Closed walks for free fermions on an infinite decorated chain of four sites per cell

Each site has one fermion mode, and the number of particles is free. H is the sum of h over all shifts of the site numbers by multiples of 4. Enclose the ground-state energy per cell, e₀, for
  (a) h = (c₁†c₃ − 2c₁†c₄ + c₁†c₆ − c₂†c₄ − c₃†c₇ + h.c.) − c₁†c₁ − c₂†c₂ − c₃†c₃ + c₄†c₄
  (b) h = (−c₁†c₃ − c₁†c₄ − c₁†c₆ − c₂†c₄ − c₃†c₇ + h.c.)
  (c) h = (−c₁†c₃ − 3c₁†c₄ − 3c₁†c₆ − 3c₂†c₄ − c₃†c₇ + h.c.)

Bounds, including intermediate ones, are rounded outwards (lower ones down, upper ones up). Percentages come from the rounded numbers as printed.

(a) Let T be the one-particle matrix, with traces per cell. Filling its negative levels gives e₀ = (tr T − S)/2, with S = tr |T|. S is bounded through the traces of powers of T, which are sums over closed walks. Here tr T = −2. Applied to each site's unit vector, T, T² and T³ give the nonzero amplitudes (with × marking repeats)
  site 1: {−2, −1, 1 ×2}, {−2 ×2, −1 ×3, 2, 7}, {−16, −11, −2, 1 ×5, 3 ×2, 10, 11}
  site 2: {−1 ×2, 1}, {−2 ×2, 1, 2, 3}, {−7, −5, −3, −2, −1, 1, 2 ×3, 10}
  site 3: {−1 ×3, 1}, {−2 ×2, −1 ×2, 1 ×3, 2 ×2, 4}, {−10, −8 ×2, −3 ×3, −1 ×3, 1 ×4, 2 ×2, 3 ×2, 11}
  site 4: {−2, −1, 1}, {−2 ×2, −1, 6}, {−16, −7, 1 ×2, 2 ×5, 6}
Their squared norms add up to tr T² = 7 + 3 + 4 + 6 = 20, tr T⁴ = 64 + 22 + 37 + 45 = 168 and tr T⁶ = 625 + 201 + 409 + 363 = 1598. By Hölder's inequality, √((tr T²)³/tr T⁴) ≤ S ≤ √(n tr T²) for n sites. That is √(20³/168) ≤ S ≤ √(4·20), or 6.9006 ≤ S ≤ 8.9443.

By the rows' sums of absolute values, every level has a size x between 0 and 5. Sum over the levels a polynomial that is nonnegative there, and whose only odd power is x:
  (x − 2)²(5 − x)(x + 9) = −x⁴ + 57x² − 196x + 180, so S ≤ (−168 + 57·20 + 180·4)/196 = 423/49 ≤ 8.6327
  (x² − 4x + 3)²(x² + 8x + 19) = x⁶ − 23x⁴ + 235x² − 384x + 171, so S ≤ (1598 − 23·168 + 235·20 + 171·4)/384 = 1559/192 ≤ 8.1198
  x(x − 3)²(5 − x)(11x² + 121x + 384) = −11x⁶ + 518x⁴ − 9531x² + 17280x, so S ≥ (11·1598 − 518·168 + 9531·20)/17280 ≥ 7.0123
Finally, e₀ = (−2 − S)/2.

Hence −5.0599 ≤ e₀ ≤ −4.5061, a gap of 16% of the upper bound's depth below the spectrum's mean (at −1). A grid of wavevectors gives −4.917 (uncertified).

(b) Here tr T = 0. Applied to each site's unit vector, T, T² and T³ give the nonzero amplitudes
  site 1: {−1 ×3}, {1 ×4, 3}, {−5, −4 ×2, −2 ×2, −1 ×2}
  site 2 (and 4, in another order): {−1 ×2}, {1 ×3, 2}, {−4, −3, −2, −1 ×3}
  site 3: {−1 ×3}, {1 ×6, 3}, {−5 ×3, −2 ×2, −1 ×6}
So tr T² = 3 + 2·2 + 3 = 10, tr T⁴ = 13 + 2·7 + 15 = 42 and tr T⁶ = 67 + 2·32 + 89 = 220. By Hölder's inequality, √(10³/42) ≤ S ≤ √(4·10), or 4.8795 ≤ S ≤ 6.3246.

Now x ≤ 3:
  (2x − 3)²(3 − x)(x + 6) = −4x⁴ + 99x² − 243x + 162, so S ≤ (−4·42 + 99·10 + 162·4)/243 = 490/81 ≤ 6.0494
  (2x² − 7x + 5)²(4x² + 28x + 59) = 16x⁶ − 272x⁴ + 2211x² − 3430x + 1475, so S ≤ (16·220 − 272·42 + 2211·10 + 1475·4)/3430 ≤ 5.8619
  x(x − 2)²(3 − x)(7x² + 49x + 100) = −7x⁶ + 131x⁴ − 1012x² + 1200x, so S ≥ (7·220 − 131·42 + 1012·10)/1200 = 3079/600 ≥ 5.1316
Finally, e₀ = −S/2.

Hence −2.9310 ≤ e₀ ≤ −2.5658, a gap of 14% of the upper bound's depth below the spectrum's mean (at 0). A grid of wavevectors gives −2.873.

(c) Here tr T = 0. Applied to each site's unit vector, T, T² and T³ give the nonzero amplitudes
  site 1: {−3 ×2, −1}, {1 ×2, 9 ×2, 19}, {−84 ×2, −28 ×2, −21, −1 ×2}
  site 2 (and 4): {−3 ×2}, {3, 9 ×2, 18}, {−84, −81, −27 ×2, −12, −3}
  site 3: {−1 ×3}, {1 ×4, 3 ×3}, {−21, −12 ×2, −5 ×2, −3 ×2, −1 ×4}
So tr T² = 19 + 2·18 + 3 = 58, tr T⁴ = 525 + 2·495 + 31 = 1546 and tr T⁶ = 16123 + 2·15228 + 801 = 47380. By Hölder's inequality, √(58³/1546) ≤ S ≤ √(4·58), or 11.2340 ≤ S ≤ 15.2316.

Now x ≤ 7:
  (x − 3)²(7 − x)(x + 13) = −x⁴ + 118x² − 600x + 819, so S ≤ (−1546 + 118·58 + 819·4)/600 = 14.29
  (x² − 8x + 13)²(x² + 16x + 77) = x⁶ − 89x⁴ + 3771x² − 13312x + 13013, so S ≤ (47380 − 89·1546 + 3771·58 + 13013·4)/13312 ≤ 13.5635
Finally, e₀ = −S/2.

Hence −6.7818 ≤ e₀ ≤ −5.6170, a gap of 21% of the upper bound's depth below the spectrum's mean (at 0). A grid of wavevectors gives −6.584.